The ground-state spin of Fe₈ as a sulfide-bridged trigonal prism with both ends capped

Sites 1, 8 are Fe²⁺ (s = 2); sites 2…7 are Fe³⁺ (s = 5/2). H = Σ J Sᵢ·Sⱼ over 15 bonds (model values, cm⁻¹):
J = 400 on 2–5, 3–6, 4–7
J = 200 on 2–3, 2–4, 3–4, 5–6, 5–7, 6–7
J = 150 on 1–2, 1–3, 1–4, 5–8, 6–8, 7–8
Without diagonalizing, which total spin from 0 to 19 has the least energy E(S)? M is the total Sᶻ.

Bounds are rounded outwards (lower ones down, upper ones up) unless marked “about”. Differences and the percentage come from the printed bounds.

Lieb–Mattis fails on the loop 1–2–3–1, with its 3 antiferromagnetic bonds. A best collinear state turns 3, 4, 5, 8 down and frustrates 1–2, 3–4, 5–8, 6–7, for an energy −19500 + 2×4000 = −11500 and |M| = 0.

S(A) sums the spins on the sites A, and a ⊗ b → c gives the sizes of two spins and of their sum. In a coupled state Sᵢ acts as gᵢS(A) (projection theorem), with g = 1 at first. Joining A to B adds the energy K times the product S(A)·S(B), where K = Σ J gᵢgⱼ over the bonds between them:
  Align S(1,6) to 9/2: g = 4/9 for s = 2 and 5/9 for s = 5/2.
  Align S(2,7) to 5: g = 1/2.
  Align S(3,8) to 9/2: g = 4/9 for s = 2 and 5/9 for s = 5/2.
  Align S(4,5) to 5: g = 1/2.
  S(2,7) with S(4,5), 5 ⊗ 5 → 0: product (0 − 30 − 30)/2 = −30, K = 2×200×(1/2)×(1/2) + 2×400×(1/2)×(1/2) = 300, energy −9000.
  S(1,6) with S(3,8), 9/2 ⊗ 9/2 → 0: product (0 − 24.75 − 24.75)/2 = −24.75, K = 2×150×(4/9)×(5/9) + 400×(5/9)×(5/9) = 16000/81, energy −44000/9.
So min E ≤ −9000 − 44000/9 = −125000/9, with S = 0. A matrix-product state certifies E(0) ≤ −14457. Any sector with a lower bound above that is out.

Split H − 1000M into solvable pieces, whose minima add up to a lower bound. M′ is a piece's own M:
  400 S₂·S₅ − 400M′ is least at 5/2 ⊗ 5/2 → 0: 400×(−8.75) − 400×0 = −3500; likewise S₃·S₆ and S₄·S₇
  25 S(2,3,4)² − 75M′ is least at spin 1/2: 25×0.75 − 75×(1/2) = −18.75; likewise S(5,6,7)²
  75 S(1,2,3,4)² − 525M′ is least at spin 5/2: 75×8.75 − 525×(5/2) = −656.25; likewise S(5,6,7,8)²
Bonds in several pieces get their full J: 150 + 50 = 200 on 2–3 (and bonds equivalent by symmetry). The pieces' fields total 525 on 1, 8; 525 + 400 + 75 = 1000 on 2…7. The field missing on single spins costs at most 2×475×2 = 1900. Subtract the squares' s(s+1) terms, 6150. The sum is −3×3500 − 2×18.75 − 2×656.25 − 1900 − 6150 = −19900, so at M = S, E(S) ≥ −19900 + 1000S. That reaches −14457 at S ≈ 5.44, and excludes S ≥ 6.

A moment bound minimizes ⟨H⟩ requiring only ⟨O†O⟩ ≥ 0 for spin polynomials O of a given degree (at degree 3, scalars and vectors on connected sites), and that S² acts as S(S+1) in the moments used. Optimality adds two facts about a sector's lowest state: ⟨[H, Sᵢ·Sⱼ×Sₖ]⟩ = 0, and ⟨[O, [H, O]]⟩ ≥ 0 for O = Σ c Sᵢ·Sⱼ. Certified bounds on E(S) (costs are for S = 0), with a dash where one wasn't run:
S | multiplets | degree 1 (6 moments, <0.1 s) ≥ | degree 2 (59, <0.1 s) ≥ | + optimality (59, <0.1 s) ≥ | + degree 3 (305, 1 s) ≥ | trial ≤
0 | 2085 | −16426 | −14655 | −14616 | −14474 | −14457
1 | 6005 | −16372 | −14603 | −14567 | −14426 | −14398
2 | 9225 | −16264 | −14499 | −14457 | −14313 | –
3 | 11,425 | −16103 | −14339 | – | – | –
4 | 12,460 | −15886 | −14096 | – | – | –
5 | 12,370 | −15499 | −13541 | – | – | –
The spins not listed are already excluded.

Degree 1 removes none; degree 2 removes S = 3, 4 and 5; optimality removes none; degree 3 removes S = 1 and 2. E(0) is enclosed to 17 cm⁻¹ (0.12% of 14457). So the ground state has S = 0, as the collinear state suggests. The lowest level of another spin lies between −14426 + 14457 = 31 and −14398 + 14474 = 76 cm⁻¹ higher. In H − hM, no higher spin crosses before h = 31 cm⁻¹, about 33 T at g = 2 (0.9337 cm⁻¹ per tesla).

Uncertified, symmetrized ⟨Sᵢ·Sⱼ⟩ at S = 0 in the last relaxation (trial state in brackets), for one bond of each symmetry class: −1.58 (−1.54) on 1–2, −2.83 (−2.85) on 2–3, −8.05 (−8.05) on 2–5.